The 5fπ level of He⁺ beside an antiproton at R = 20 bohr

An electron in ℝ³ has H = −½Δ − 2/r_A + 1/r_B in atomic units, with A and B fixed 20 apart. In ξ = (r_A+r_B)/20 and η = (r_B−r_A)/20, 5fπ has axial angular momentum m = 1, one node in ξ and 2 nodes in η. We enclose the 5fπ eigenvalue E.

Bounds are rounded outwards (lower ones down, upper ones up). Gaps and percentages come from the printed numbers, unless stated otherwise.

At R = 0 the level is the 5f state of charge 1, at −1/50. At large R, 5fπ becomes A's n = 5 parabolic state with n₁ = 1, n₂ = 2, at −2/25.

With E = −(1/200)p², 2r_Ar_B(H−E) splits into
X = −∂(ξ²−1)∂ + 1/(ξ²−1) + p²(ξ²−1) − 20ξ on ξ > 1 and Y = −∂(1−η²)∂ + 1/(1−η²) + p²(1−η²) − 60η on |η| < 1.
Let α be X's second eigenvalue, and β Y's third. Both grow with p, and they cancel at the p of 5fπ. So any p and λ with α ≥ λ ≥ −β prove E ≥ −(1/200)p², and the reverse inequalities prove the reverse.

For a lower bound take p = 2.65 and λ = −5.55, and put ν = 20/2p = 200/53 and x = 5.3(ξ−1). Expand in Laguerre functions, f = √x e^(−x/2) Σ cₖLₖ⁽¹⁾(x), whose squared norms go as the binomials C(k+1,1). X is the diagonal 10.6(k+1) − ν(ν−1) − 20, plus D†D with D = x d/dx + x/2 − 147/53, minus 2.65/(x+10.6). D†D is a sum of squares that link neighbouring k. The last term is −1/4 plus more squares, since f²x/(x+10.6) is the minimum of (f−d)² + xd²/10.6 over a second series d with coefficients dₖ. Dropping the squares that reach k ≥ 3 can only lower X + 5.55. It leaves a diagonal tail ≥ 17.2 and this form, exact in the proof and rounded here:
−14.57c₀² − 7.933c₁² + 19.90c₂² + (2.274c₀ + 2c₁)² + 2(1.274c₁ + 3c₂)² + 0.25(c₀ − d₀)² + 0.5(c₁ − d₁)² + 0.75(c₂ − d₂)² + 0.04717(d₀ − d₁)² + 0.1415(d₁ − d₂)².
Gaussian elimination, here and below on the exact form, gives the pivots 0.297 (d₀), −9.36 (c₀), 0.681 (d₁), 1.63 (c₁), 0.855 (d₂), 2.65 (c₂). Each negative one counts an eigenvalue under λ, and with one negative pivot, α ≥ −5.55.

On series Σ (2l+1)uₗPₗ⁽¹⁾(η) of associated Legendre functions, Y − 5.55 has the form Σ C(l+1,2)[(2l+1)(l²+l−65.55)uₗ² + 60(l+2)(uₗ−uₗ₊₁)² + 7.0225(l+2)(l+3)(uₗ−uₗ₊₂)²/(2l+3)]. Dropping the squares that reach l ≥ 11 leaves a tail ≥ 66.45 and this symmetric 10×10 band matrix:
l | diagonal | to l+1 | to l+2 | pivot
1 | 6.204 | −180 | −16.85 | 6.20
2 | 66.94 | −720 | −60.19 | −5155
3 | 428.2 | −1800 | −140.5 | 666
4 | 1629 | −3600 | −268.1 | −3160
5 | 4628 | −6300 | −453.8 | 9604
6 | 10927 | −10080 | −707.9 | 7248
7 | 22684 | −15120 | −1041 | 7848
8 | 42839 | −21600 | −1464 | 9611
9 | 73246 | −29700 | – | 14471
10 | 82503 | – | – | 5580
With 2 negative pivots, β ≥ 5.55 and E ≥ −(1/200)(2.65)² ≥ −0.03512.

For an upper bound keep every square, but set the coefficients with k ≥ 3 or l ≥ 11 to zero, which can only raise α and β. At p = 2.63, λ = −5.7 and ν = 1000/263, X + 5.7 gives
−14.69c₀² − 8.330c₁² + 19.06c₂² + (2.302c₀ + 2c₁)² + 2(1.302c₁ + 3c₂)² + 3(0.3023c₂)² + 0.25(c₀ − d₀)² + 0.5(c₁ − d₁)² + 0.75(c₂ − d₂)² + 0.04753(d₀ − d₁)² + 0.1426(d₁ − d₂)² + 0.2852d₂²,
with pivots 0.298 (d₀), −9.34 (c₀), 0.683 (d₁), 1.44 (c₁), 1.14 (d₂), −4.48 (c₂), so α < −5.7. Y − 5.7 gives Σ C(l+1,2)[(2l+1)(l²+l−65.7)uₗ² + 60(l+2)(uₗ−uₗ₊₁)² + 6.9169(l+2)(l+3)(uₗ−uₗ₊₂)²/(2l+3)]:
l | diagonal | to l+1 | to l+2 | pivot
1 | 5.501 | −180 | −16.60 | 5.50
2 | 63.79 | −720 | −59.29 | −5827
3 | 419.5 | −1800 | −138.3 | 643
4 | 1610 | −3600 | −264.1 | −3354
5 | 4595 | −6300 | −446.9 | 9298
6 | 10871 | −10080 | −697.2 | 7038
7 | 22598 | −15120 | −1025 | 7304
8 | 42714 | −21600 | −1442 | 6950
9 | 75058 | −29700 | – | −7040
10 | 124488 | – | – | 294742
With 3 negative pivots, β < 5.7 and E < −0.03458.

Keeping N Laguerre and L Legendre terms, and tuning p, gives these bounds on E. The spreads are the distances between the two bounds on α, and on β, at the true p.
N | L | α spread | β spread | lower | upper | gap/(−E) | time
0 | 0 | – | – | −0.367 | none | – | 7 ms
3 | 4 | 0.004 | 51 | −0.115 | −0.008 | 306% | 10 ms
3 | 6 | 0.004 | 16 | −0.0587 | −0.0262 | 93% | 10 ms
3 | 8 | 0.004 | 3 | −0.0397 | −0.0340 | 16% | 40 ms
3 | 10 | 0.004 | 0.08 | −0.03502 | −0.03489 | 0.37% | 20 ms
3 | 12 | 0.004 | 0.0004 | −0.0349172 | −0.0349097 | 0.021% | 10 ms
4 | 12 | 3×10⁻⁵ | 0.0004 | −0.03491306 | −0.03491235 | 0.0020% | 10 ms
4 | 14 | 3×10⁻⁵ | 8×10⁻⁷ | −0.034912465 | −0.034912415 | 0.00014% | 10 ms
5 | 14 | 8×10⁻⁷ | 8×10⁻⁷ | −0.0349124357 | −0.0349124331 | 7.4×10⁻⁶% | 10 ms
The first row, with no squares, solves 8p + 10/p − 100/p² = 68.25. With long cuts but one whole group of squares omitted, the bound is −0.164 without 60(1−η) (370% too low), −0.0452 without p²(1−η²) (29% too low), −0.0404 without D†D (16% too low) and −0.035006 without the differences of the dₖ (0.27% too low).

Uncertified, the eigenfunctions of X and Y for 5fπ have ⟨ξ⟩ = 1.779, ⟨ξ²⟩ = 3.590, ⟨η⟩ = 0.466 and ⟨η²⟩ = 0.335. So ⟨1/r_A⟩ = (1/10)(1.779 + 0.466)/(3.590 − 0.335) = 0.0690, ⟨1/r_B⟩ = (1/10)(1.779 − 0.466)/(3.590 − 0.335) = 0.0403. Their unrounded values give ⟨−½Δ⟩ = 0.0627 and, by the virial theorem, dE/dR = −0.0014.

Stretching the pair in 5fπ, cuts that reach a gap of 0.01% before rounding give:
R | p | N | L | E
10 | 1.0 | 5 | 9 | [−0.021188, −0.021185]
20 | 2.6 | 4 | 12 | [−0.034914, −0.034912]
30 | 4.6 | 3 | 14 | [−0.046620, −0.046618]
50 | 8.6 | 3 | 17 | [−0.059259, −0.059256]
80 | 15 | 3 | 21 | [−0.067074, −0.067071]
150 | 29 | 3 | 28 | [−0.073190, −0.073186]